How low can the lattice energy of rigid-ion Mn₃P₂ be, over all crystal structures?

Ions are modelled as classical hard spheres with central point charges: Mn²⁺ of radius 0.85 Å and P³⁻ of radius 2.1 Å. Two ions that don't overlap have the energy Z_i Z_j/r, with r in Å, so the unit is e²/(4πε₀ Å), about 14.4 eV. The radii only define a model, which needn't reproduce a real compound. Bound E₀, the infimum of the Ewald energy per formula unit over all periodic arrangements with the composition Mn₃P₂, at any density and with any cell.

Bounds are rounded outwards (lower ones down, upper ones up). Gaps and the bounds on M come from the printed energy bounds.

Onsager spreads each charge over its ion's surface. By Newton's theorem no pair energy changes, and the total with the self-energies Z²/(2R) is a nonnegative field energy. So E₀ ≥ −(12/0.85 + 18/2.1)/2 ≈ −(14.1176 + 8.5714)/2 ≥ −11.35. Shells of like sign may overlap, since that only lowers their repulsion. So the cations' shells can grow by δ if the anions' shrink by δ. The best δ solves 12/(0.85 + δ)² = 18/(2.1 − δ)², and δ = 0.48 gives E₀ ≥ −(12/1.33 + 18/1.62)/2 ≈ −(9.0226 + 11.1111)/2 ≥ −10.07.

The contact distances are Mn–Mn 1.7, Mn–P 2.95, P–P 4.2, and the radius ratio is 0.40. Each structure type (or its antitype) below has its free parameters tuned within a range and is shrunk until ions touch. Only the nearest shells are listed.
type | P around Mn | touching, to 0.5% | volume (Å³) | E, at most
corundum (c/a = 2.72) | 4 at 2.95, 2 at 4.89 | Mn–P, P–P | 158 | −8.475
La₂O₃ (c/a = 1.35) | 2.67 at 2.95, 2 at 3.26 | Mn–P, P–P | 144 | −8.337
The first is R-3c (hexagonal axes) with a = 7.377 and c/a = 2.723, P at (0, 0, 0.355), Mn at (0.28, 0, 1/4).
The corundum type lies 1.595 above the better smearing bound. No shells overlap in it, so all of that is field energy.

More generally, replace each pair energy by a smooth h_ij(r) that is no larger beyond contact. If the matrix of Fourier transforms ĥ_ij(k) is positive semidefinite, the sum of h over all pairs and self-pairs is a sum of squares over k, so E₀ ≥ −[3h_MnMn(0) + 2h_PP(0)]/2. A semidefinite program takes h_ij as a Gaussian-smoothed pair energy plus a polynomial in r² times a Gaussian, and interval arithmetic verifies it. Its dual is the relaxed optimum, a set of neighbour shells (uncertified, and counted only above 0.02 neighbours) that no crystal need have. Gaps are relative to the best lattice energy found.
method | P touching Mn | h_MnMn(0), h_PP(0) | lower bound | gap | seconds (per Gaussian width)
ionic radii | – | 4.706, 4.286 | −11.35 | 34% | –
shifted radii | – | 3.008, 5.556 | −10.07 | 19% | –
degree 3 | 6.55 | 2.639, 5.178 | −9.137 | 7.8% | 0.2
degree 7 | 6.04 | 2.546, 5.181 | −9.000 | 6.2% | 0.3
degree 15 | 5.95 | 2.479, 5.264 | −8.983 | 6.0% | 0.6
degree 23 | 5.95 | 2.4794, 5.2624 | −8.982 | 6.0% | 1.1
So −8.982 ≤ E₀ ≤ −8.475.

nearest shells | relaxed optimum | corundum type
Mn around Mn | 9.82 at 3.53, 19.3 at 5.46 | 2 at 3.58, 2 at 3.99
P around Mn | 5.95 at 2.95, 11.5 at 5.49 | 4 at 2.95, 2 at 4.89
P around P | 11.6 at 4.20, 9.92 at 6.06 | 1 at 4.22, 3 at 4.35
Without the hard cores between like charges, the bound falls to −8.989, and the optimum has P–P pairs at 4.16.

Write E = −6M/2.95, so that M is the Madelung constant at the contact distance. The corundum type has M ≥ 4.166, and no arrangement of these ions has M > 4.417.